The Jordan–Wigner solution of the XY model in a field on an open chain of three sites

Each site has a spin ½ with Pauli matrices X, Y, Z, and a string is a product of these. Enclose the lowest eigenvalue E₀ of
  (a) H = −X₁X₂ − X₂X₃ + Y₁Y₂ + Y₂Y₃ − Z₁ − Z₂ − Z₃
  (b) H = −3X₁X₂ − 3X₂X₃ + 2Y₁Y₂ + 2Y₂Y₃ − Z₁ − Z₂ − Z₃
  (c) H = 2X₁X₂ + X₂X₃ + 2Y₁Y₂ + 2Y₂Y₃ − Z₁ − Z₂ − Z₃
  (d) H = 2X₁X₂ + 2X₂X₃ + Y₁Y₂ + Y₂Y₃ − Z₁ − 2Z₂ − Z₃

Bounds, including intermediate ones, are rounded outwards (lower ones down, upper ones up). Percentages come from the rounded numbers as printed.

(a) Let aⱼ = Z₁⋯Zⱼ₋₁Xⱼ and bⱼ = Z₁⋯Zⱼ₋₁Yⱼ, which all anticommute and square to 1. Then X₁X₂ = ia₂b₁, X₂X₃ = ia₃b₂, Y₁Y₂ = ia₁b₂, Y₂Y₃ = ia₂b₃, Z₁ = −ia₁b₁, Z₂ = −ia₂b₂, Z₃ = −ia₃b₃. So H = Σ Mⱼₖ iaⱼbₖ. Rotating the a's and the b's separately makes M diagonal, so the levels are Σ ±ε over its singular values ε.

Here M = [[1, 1, 0], [−1, 1, 1], [0, −1, 1]] and MMᵀ = [[2, 0, −1], [0, 3, 0], [−1, 0, 2]], with characteristic polynomial x³ − 7x² + 15x − 9 = (x − 3)²(x − 1). Its roots x = ε² give
  ε² = 3, so ε = √3, twice
  ε² = 1, so ε = 1
The lowest level is −1 − √3 − √3 = −1 − 2√3 ≈ −4.4641.

So E₀ = −1 − 2√3 ≈ −4.4641, and the gap 2ε to the next level is at least 2. The term-by-term bound, −7, is 57% too low.

(b) Here M = [[1, 2, 0], [−3, 1, 2], [0, −3, 1]] and MMᵀ = [[5, −1, −6], [−1, 14, −1], [−6, −1, 10]], with characteristic polynomial x³ − 29x² + 222x − 169. Its roots x = ε² give
  0.92 < ε < 0.93, where it goes from about −1.3 to 2.0
  3.71 < ε < 3.72, where it goes from about 0.18 to −0.34
  3.78 < ε < 3.79, where it goes from about −0.47 to 0.043
The lowest level is at least −0.93 − 3.72 − 3.79 = −8.44 and at most −8.410.

So −8.440 ≤ E₀ ≤ −8.410, and the gap 2ε to the next level is at least 1.84. The term-by-term bound, −13, is 54% deeper than this lower bound.

(c) Here M = [[1, 2, 0], [2, 1, 2], [0, 1, 1]] and MMᵀ = [[5, 4, 2], [4, 9, 3], [2, 3, 2]], with characteristic polynomial x³ − 16x² + 44x − 25. Its roots x = ε² give
  0.88 < ε < 0.89, where it goes from about −0.057 to 0.31
  1.59 < ε < 1.6, where it goes from about 0.13 to −0.44
  3.56 < ε < 3.57, where it goes from about −1.6 to 7.0
The lowest level is at least −0.89 − 1.6 − 3.57 = −6.06 and at most −6.030.

So −6.060 ≤ E₀ ≤ −6.030, and the gap 2ε to the next level is at least 1.76. The term-by-term bound, −10, is 65% deeper than this lower bound.

(d) Here M = [[1, 1, 0], [2, 2, 1], [0, 2, 1]] and MMᵀ = [[2, 4, 2], [4, 9, 5], [2, 5, 5]], with characteristic polynomial x³ − 16x² + 28x − 4. Its roots x = ε² give
  0.39 < ε < 0.4, where it goes from about −0.11 to 0.074
  1.34 < ε < 1.35, where it goes from about 0.48 to −0.061
  3.74 < ε < 3.75, where it goes from about −6.1 to 6.6
The lowest level is at least −0.4 − 1.35 − 3.75 = −5.5 and at most −5.470.

So −5.500 ≤ E₀ ≤ −5.470, and the gap 2ε to the next level is at least 0.78. The term-by-term bound, −10, is 82% deeper than this lower bound.